A massless particle in a linear potential with an exponential centre in two dimensions: local-energy bounds for a nonlocal operator

In the continuum in two dimensions (ħ = c = 1), H = |p| + V(r), where |p| = √(−∇²) and V = r + e^(−r). Bound the lowest level E for m = 0, |m| = 1 and |m| = 3. Gaps are relative to the kinetic energy.

Bounds are rounded outwards (lower ones down, upper ones up). Gaps come from the printed numbers.

Dividing out r^|m| turns each sector into the radial problem in D = 2 + 2|m| dimensions. The kernel of |p| is negative off the diagonal, so Barta's inequality survives: E ≥ inf L, with L = V + (|p|ψ)/ψ, for any positive ψ. Take ψ = z^h Q(z), with z = a²/(a² + r²), h = (D + 1)/2 and a polynomial Q. Since z^h is the Poisson kernel, |p| acts on it by a derivative in a, and further derivatives give |p|z^(h+j) = z^h Tⱼ(z)/a, with T₀ = 2hz − 1 and Tⱼ₊₁ = Tⱼ + [Tⱼ/2 − (1 − z)(hTⱼ + zTⱼ′)]/(h + j). For each number of terms, a is chosen anew and linear programs choose Q, which is rounded to integers, and interval arithmetic proves each infimum. The tables show L at a few radii, the Ritz upper bound from the same functions, and the gap between the two bounds.

For m = 0, D = 2, and the recursion starts with T₀ = −1 + 3z, T₁ = −1/3 − 2z + 5z², T₂ = −1/5 − 3z/5 − 3z² + 7z³ and T₃ = −1/7 − 12z/35 − 6z²/7 − 4z³ + 9z⁴.
- a = 1.5 and Q = 1 give L = V + (−2 + 6z)/3 ≥ 2.04, tightest at r ≈ 1.3. This ψ has ⟨|p|⟩ = 2/3 and ⟨V⟩ ≈ 1.5744.
- a = 2 and Q = 1 + z give L = V + (−4 + 3z + 15z²)/(6Q) ≥ 2.106, tightest at r ≈ 1.1.
- a = 2 and Q = 1 + 453z − 176z² give L = V + (−584 − 3987z + 13965z² − 6160z³)/(10Q) ≥ 2.163, tightest at r ≈ 0 and 1.3.
- a = 2.5 and Q = 1 + 12z + 151z² − 49z³ give L = V + (−282 − 948z − 3510z² + 12530z³ − 4410z⁴)/(25Q) ≥ 2.175, tightest at r ≈ 0 and 1.6.
- a = 2.5 and Q = 16 − 65z + 904z² + 492z³ − 1279z⁴ + 578z⁵ give L ≥ 2.18615, tightest at r ≈ 1.0.
terms | L(0.2) | L(0.6) | L(1.2) | L(2.5) | L(6) | lower | upper | gap | lower bound's time
1 | 2.317 | 2.206 | 2.054 | 2.445 | 5.453 | 2.04 | 2.2411 | 27% | 4 ms
2 | 2.164 | 2.138 | 2.108 | 2.517 | 5.465 | 2.106 | 2.1931 | 12% | 90 ms
3 | 2.167 | 2.175 | 2.165 | 2.331 | 4.096 | 2.163 | 2.1879 | 3.4% | 0.1 s
4 | 2.179 | 2.188 | 2.181 | 2.227 | 2.891 | 2.175 | 2.1871 | 1.7% | 0.1 s
6 | 2.18741 | 2.18766 | 2.18634 | 2.18690 | 2.3177 | 2.18615 | 2.187037 | 0.12% | 0.2 s
With up to eight terms Ritz reaches 2.187036, which leaves a gap of 0.12% of the kinetic energy, itself about 0.732.

For |m| = 1, D = 4, and the recursion starts with T₀ = −1 + 5z, T₁ = −1/5 − 2z + 7z², T₂ = −3/35 − 3z/7 − 3z² + 9z³ and T₃ = −1/21 − 4z/21 − 2z²/3 − 4z³ + 11z⁴.
- a = 2 and Q = 1 give L = V + (−1 + 5z)/2 ≥ 2.823, tightest at r ≈ 1.5. This ψ has ⟨|p|⟩ = 1 and ⟨V⟩ ≈ 1.9975.
- a = 2.5 and Q = 1 + 1869z give L = V + (−3748 − 37330z + 130830z²)/(25Q) ≥ 2.872, tightest at r ≈ 1.4.
- a = 3 and Q = 2 − 14z + 39z² give L = V + (−89 + 745z − 7525z² + 12285z³)/(105Q) ≥ 2.91, tightest at r ≈ 0 and 2.2.
- a = 2.5 and Q = 215 − 2386z + 11894z² − 13511z³ + 6373z⁴ − 959z⁵ give L ≥ 2.92134, tightest at r ≈ 1.1 and 2.2.
- With four terms the search removed under 15% of the error, so no bound is listed.
terms | L(0.3) | L(0.8) | L(1.5) | L(4) | L(8) | lower | upper | gap | lower bound's time
1 | 2.986 | 2.905 | 2.823 | 4.018 | 7.647 | 2.823 | 2.9975 | 15% | 4 ms
2 | 2.920 | 2.901 | 2.873 | 3.721 | 6.558 | 2.872 | 2.9243 | 4.5% | 80 ms
3 | 2.917 | 2.930 | 2.920 | 2.965 | 7.028 | 2.91 | 2.9221 | 1.0% | 0.1 s
6 | 2.92344 | 2.92229 | 2.92171 | 2.92168 | 6.610 | 2.92134 | 2.922015 | 0.058% | 0.2 s
With up to eight terms Ritz reaches 2.922009, which leaves a gap of 0.057% of the kinetic energy, itself about 1.17.

For |m| = 3, D = 8, and the recursion starts with T₀ = −1 + 9z, T₁ = −1/9 − 2z + 11z², T₂ = −1/33 − 3z/11 − 3z² + 13z³ and T₃ = −5/429 − 12z/143 − 6z²/13 − 4z³ + 15z⁴.
- a = 2.5 and Q = 1 give L = V + (−2 + 18z)/5 ≥ 3.93, tightest at r ≈ 2.0. This ψ has ⟨|p|⟩ = 8/5 and ⟨V⟩ ≈ 2.47561.
- a = 2.5 and Q = 1 + 6890z − 4441z² give L = V + (−125132 − 2486844z + 17644374z² − 11431134z³)/(495Q) ≥ 3.969, tightest at r ≈ 0 and 2.3.
- a = 3 and Q = 1 − 14z + 78z² − 38z³ give L = V + (−1757 + 24345z − 476784z² + 1500642z³ − 733590z⁴)/(3861Q) ≥ 3.994, tightest at r ≈ 2.4.
- a = 3 and Q = 595 − 5372z + 17149z² − 15175z³ + 4043z⁴ + 496z⁵ give L ≥ 4.016677, tightest at r ≈ 3.9.
- With two terms the search removed under 15% of the error, so no bound is listed.
terms | L(0.4) | L(1.2) | L(2.5) | L(5) | L(12) | lower | upper | gap | lower bound's time
1 | 4.180 | 4.027 | 3.982 | 5.327 | 11.750 | 3.93 | 4.0757 | 8.1% | 4 ms
3 | 4.006 | 4.055 | 3.978 | 4.993 | 10.565 | 3.969 | 4.0183 | 2.7% | 0.1 s
4 | 4.018 | 4.041 | 3.996 | 4.441 | 11.009 | 3.994 | 4.0176 | 1.3% | 0.2 s
6 | 4.02104 | 4.017069 | 4.016851 | 4.228 | 12.067 | 4.016677 | 4.017452 | 0.043% | 0.3 s
With up to eight terms Ritz reaches 4.017448, which leaves a gap of 0.043% of the kinetic energy, itself about 1.80.

The step from m = 0 to |m| = 1 is between 0.7343 and 0.7359.